The octupole polarizability of a harmonic well with a Lorentzian bump, in two dimensions

One particle moves in the 2D continuum with H = −½∇² + V and V = r²/2 + 4/(r² + 1). The positive function ψ = (1 + r²) exp(−r²/2) solves Hψ = Eψ with E = 3, and so is the ground state. For W = r³ cos 3φ, bound α = 2⟨Wψ|(H − E)⁻¹|Wψ⟩/⟨ψ|ψ⟩ from both sides, using only averages in ψ. Bounds are rounded outwards. Widths are taken from the printed bounds; other table entries, intermediate steps and diagnostics use unrounded values.

As an exception, percentages come from the printed numbers.

The density ψ² has ⟨r⁴⟩ = 38/5, ⟨r⁶⟩ = 174/5 and ⟨r⁸⟩ = 984/5. With u = rψ′/ψ, ⟨u²r⁴⟩ = 504/5, ⟨u²r⁶⟩ = 744 and ⟨u²r⁸⟩ = 6192, and by parts ⟨2urᵏ⟩ = −(k + 2)⟨rᵏ⟩. The angular factor Y = cos 3φ has mean square 1/2, and −r²∇²Y = 9Y.

For a trial response Fψ, the energy above E is ½⟨|∇F|²⟩, so Hylleraas's principle reads α ≥ ⟨4FW − |∇F|²⟩. With F = f(r)Y this is (1/2)⟨4fr³ − f′² − 9f²/r²⟩. The best multiple of r³ gives Kirkwood's α ≥ (1/2)×(348/5)²/(684/5) = 1682/95 ≈ 17.70. Adding r⁵ gives the matrix [684/5, 4176/5; 4176/5, 33456/5] and source v = (348/5, 1968/5), so f = 5945r³/9453 − 62r⁵/3151 and α ≥ (1/2)×(567604/15755) = 283802/15755 ≈ 18.013.

From above, take any flow J that carries the induced charge, −∇·(ψ²J) = 2ψ²W. Then ⟨4FW − |∇F|²⟩ = ⟨|J|² − |J − ∇F|²⟩, so α ≤ ⟨|J|²⟩ (Thomson's principle), with no need for a gap. For J = aY r̂ + br∇Y, any a(r) fixes 9b = 2r⁴ + ra′ + (1 + 2u)a, and α ≤ (1/2)⟨a² + 9b²⟩. A purely angular flow gives α ≤ (2/9)⟨r⁸⟩ = 656/15 ≈ 43.74. For a = cr², the bound is (1/18)[3936/5 − 2×348c + Bc²], with B = 4×(504/5) − 18×(38/5) = 1332/5. At c = 145/111 it is α ≤ 30766/1665 ≈ 18.48. Two terms have B = [1332/5, 1584; 1584, 58896/5] and the source 5v, so a = 4735r²/3033 − 130r⁴/3033 and α ≤ 276566/15165 ≈ 18.238.

With n terms on each side (powers 3, 5, 7, 9, … in f, and one lower in a):
n | ms | α ≥ | α ≤ | width/α
1 | 2 | 17.70 | 18.48 | 4.3%
2 | 5 | 18.01 | 18.24 | 1.3%
3 | 11 | 18.086 | 18.169 | 0.46%
4 | 18 | 18.109 | 18.144 | 0.19%
6 | 42 | 18.1202 | 18.1283 | 0.045%
8 | 82 | 18.1222 | 18.1246 | 0.013%
12 | 230 | 18.12284 | 18.12314 | 0.0017%

Before rounding, the width is exactly ⟨|J − ∇F|²⟩. The flow accounts for 46% of it at n = 1 and 51% at n = 2. Kirkwood's value, 1682/95, is 2.3% too low. Read backwards with the last row, Unsöld's α ≤ 2⟨W²⟩/Δ limits the gap Δ from E to this channel's spectrum to at most 1.921.